A moment bootstrap for the t–J model on a branched chain with four sites per cell at n = 1/4

Spin-½ electrons move on an infinite one-dimensional lattice with sites A, B, C and D in each cell, and the operators c are projected so that no site is doubly occupied. Each cell's bonds, with the far end's cell offset in brackets, are of four types:
  α: A–B
  β: A–C
  γ: B–D
  δ: C–C(1)
Coordination numbers are 2 for A and B, 3 for C, and 1 for D.

  H = Σ_bonds [−t T_ij + J(S_i·S_j − (1/4) n_i n_j)],

with T_ij = Σ_σ (c†_iσ c_jσ + h.c.), n_i = n_i↑ + n_i↓ and S_i the spin at i. Here t = 1 and J = 0.4. There are n = 1/4 electrons per site, or 1 per cell, and e is the ground-state energy per site. Which families of operators raise the lower bound on e most?

Bounds on e are rounded outwards (lower ones down, upper ones up). Gaps and percentages come from the rounded bounds.

For any operators O_a, the matrix ⟨O_a† O_b⟩ is positive semidefinite. The expectation values (moments) of a ground state averaged over the symmetries of H obey this. So the least energy of all symmetric moments that do, and that have the given density, is a lower bound, which a sum of squares certifies. Sites are named by position, so B1 is site B of cell 1. The equations of motion
  [c↑(A0), H] = −[c↑(B0) + c↑(C0)] − 0.1 [n(B0) + n(C0)] c↑(A0) + 0.2([S(B0) + S(C0)]·σ c(A0))↑ + 0.5 n(A0) [c↑(B0) + c↑(C0)] − (S(A0)·σ [c(B0) + c(C0)])↑,
  [c↑(B0), H] = −[c↑(A0) + c↑(D0)] − 0.1 [n(A0) + n(D0)] c↑(B0) + 0.2([S(A0) + S(D0)]·σ c(B0))↑ + 0.5 n(B0) [c↑(A0) + c↑(D0)] − (S(B0)·σ [c(A0) + c(D0)])↑,
  [c↑(C1), H] = −[c↑(C0) + c↑(A1) + c↑(C2)] − 0.1 [n(C0) + n(A1) + n(C2)] c↑(C1) + 0.2([S(C0) + S(A1) + S(C2)]·σ c(C1))↑ + 0.5 n(C1) [c↑(C0) + c↑(A1) + c↑(C2)] − (S(C1)·σ [c(C0) + c(A1) + c(C2)])↑
suggest which O to try, with σ the Pauli matrices.

Positive density matrices on single bonds, kept throughout, give e ≥ −0.59341. At that optimum the amplitudes g = ⟨c†_i↑ c_j↑⟩ around site C have Σg² = 0.197² + 2 × 0.250² ≈ 0.164, within Pauli's limit ⟨n↑⟩(1 − ⟨n↑⟩) = 0.250 × 0.750 ≈ 0.188. Operators are taken from windows: those of radius 0 to 2, counted in bonds, around the sites A0 B0 C0 D0 A1 C1 hold 6, 9 and 14 sites. Taking as O every c_i and c†_i in the largest window gives −0.51722. That optimum has Σg² = 0.170² + 2 × 0.166² ≈ 0.084. The site is empty, spin up or spin down with probabilities 0.537, 0.2315 and 0.2315, and Cauchy–Schwarz limits Σg² to 0.537 × 0.2315 ≈ 0.124. With windows of radius 0, 1 and 2 this bound is −0.57782, −0.52137 and −0.51722.

Upper bounds come from trial states. Uncorrelated sites, filled at random, have energy −0.00625. A Fermi sea with one fixed spin direction on each site (a net spin of 0.12 per site) gives e ≤ −0.45113. Matrix-product states of bond dimension 16, 40 and 100 give e ≤ −0.45852, −0.45960 and −0.45976. A gap is the distance from a lower bound to −0.45976, relative to the energy −0.00625 + 0.45976 = 0.45351 gained over the uncorrelated sites.

Each round now tries every remaining family and keeps the best. One-site operators fill the window of radius 2, and the others that of radius 1, which has 8 bonds. Here a pair i, j is a bond; a triple i, j, k is any three connected sites; l is two bonds from i; ñ_i = n_i − 2/3. Adjoints and all spin components are included. The 4-site ρ is the density matrix of the sites A0 B0 C0 D0 and C0 A1 C1 C2. A ground state also has ⟨[H, O]⟩ = 0, which is tried for number-conserving O of low degree whose equation needs no new moments. Trials above a size limit were skipped. Each entry is the rise of the rounded lower bound, in percent of the distance 0.05746 from −0.51722 to the upper bound, and 0 stands for anything under 0.05.
family | new moments at first | round 1 | round 2 | round 3 | round 4 | round 5
{n_i, S_i, c†_i c_j} | 184 | 49.0 | 6.9 | 0.2 | 0 | 0
c_i c_j | 32 | 0 | 0 | 0 | 0 | 0
ñ_i c_j | 124 | 31.2 | 9.2 | not tried | not tried | not tried
S_i c_j | 173 | 70.1 | kept | kept | kept | kept
S_i S_j | 44 | 0 | 0 | 0 | 0 | 0
c†_i c_j c_k | 719 | 53.8 | 16.3 | kept | kept | kept
c_i c_j c_k | 152 | 0 | 0 | 1.4 | kept | kept
c_i c_l | 48 | 0 | 0 | 0.5 | 0 | 0
ñ_i c_l | 146 | 4.8 | 1.4 | not tried | not tried | not tried
S_i c_l | 212 | 16.1 | 10.3 | not tried | not tried | not tried
4-site ρ | 147 | 34.9 | 9.0 | 1.3 | 0.3 | kept
⟨[H, O]⟩ = 0 | 0 | no equations | no equations | 0.3 | 0.2 | 0.3
Once c†_i c_j c_k is in, the gain from c_i c_j c_k grows from 0% to 1.4%. Once c†_i c_j c_k is in, the gain from c_i c_l grows from 0% to 0.5%. Most of what {n_i, S_i, c†_i c_j} offered in round 1 is also supplied by S_i c_j. Most of what c†_i c_j c_k offered in round 1 is also supplied by S_i c_j.

In the ladder each row adds to those above it. The last columns are some uncertified means at one optimum. Sums and limits use their unrounded values.
added | moments | largest matrix | seconds for this solve alone | lower bound | gap | T_ij on α | T_ij on β | T_ij on γ | T_ij on δ | S_i·S_j on δ | Σg² | its Cauchy–Schwarz limit
bonds only | 16 | 2 | <0.1 | −0.59341 | 29% | 0.431 | 0.790 | 0.152 | 1.000 | 0.000 | 0.164 | 0.125
c_i | 43 | 14 | <0.1 | −0.51722 | 13% | 0.450 | 0.678 | 0.211 | 0.664 | −0.098 | 0.084 | 0.124
S_i c_j | 216 | 30 | 0.1 | −0.47692 | 3.8% | 0.538 | 0.540 | 0.335 | 0.466 | −0.021 | 0.045 | 0.112
c†_i c_j c_k | 1248 | 84 | 3 | −0.46753 | 1.7% | 0.530 | 0.513 | 0.336 | 0.463 | −0.019 | 0.043 | 0.112
c_i c_j c_k | 1283 | 84 | 3 | −0.46670 | 1.5% | 0.530 | 0.511 | 0.336 | 0.461 | −0.019 | 0.043 | 0.112
4-site ρ | 1338 | 84 | 4 | −0.46654 | 1.5% | 0.531 | 0.511 | 0.336 | 0.460 | −0.019 | 0.043 | 0.112
⟨[H, O]⟩ = 0 | 1338 | 84 | 3 | −0.46638 | 1.5% | 0.533 | 0.519 | 0.319 | 0.465 | −0.020 | 0.044 | 0.113

From the bound −0.46638 after round 5, leaving out c_i costs 0.02452; c†_i c_j c_k costs 0.00452; S_i c_j costs 0.00334; c_i c_j c_k costs 0.00024; 4-site ρ costs 0.00021; ⟨[H, O]⟩ = 0 costs 0.00016.

The gap 0.00662 of the best bound splits among the terms of H by the difference of their uncertified means:
term | coefficient per site | mean in the bound | in the best trial state | part of the gap
T_ij on α bonds | −0.25 | 0.5330 | 0.5453 | −0.0031
T_ij on β bonds | −0.25 | 0.5186 | 0.5037 | 0.0037
S_i·S_j on β bonds | 0.1 | −0.0183 | −0.0164 | 0.0002
T_ij on γ bonds | −0.25 | 0.3194 | 0.3369 | −0.0044
T_ij on δ bonds | −0.25 | 0.4654 | 0.4255 | 0.0100
n_i n_j on δ bonds | −0.025 | 0.0752 | 0.0665 | 0.0002
Six smaller terms, not listed, make up −0.00004.

Result: −0.46638 ≤ e ≤ −0.45976, a gap of 1.5%. The best mean-field energy found, −0.45113, is too high by 0.00863 to 0.01525.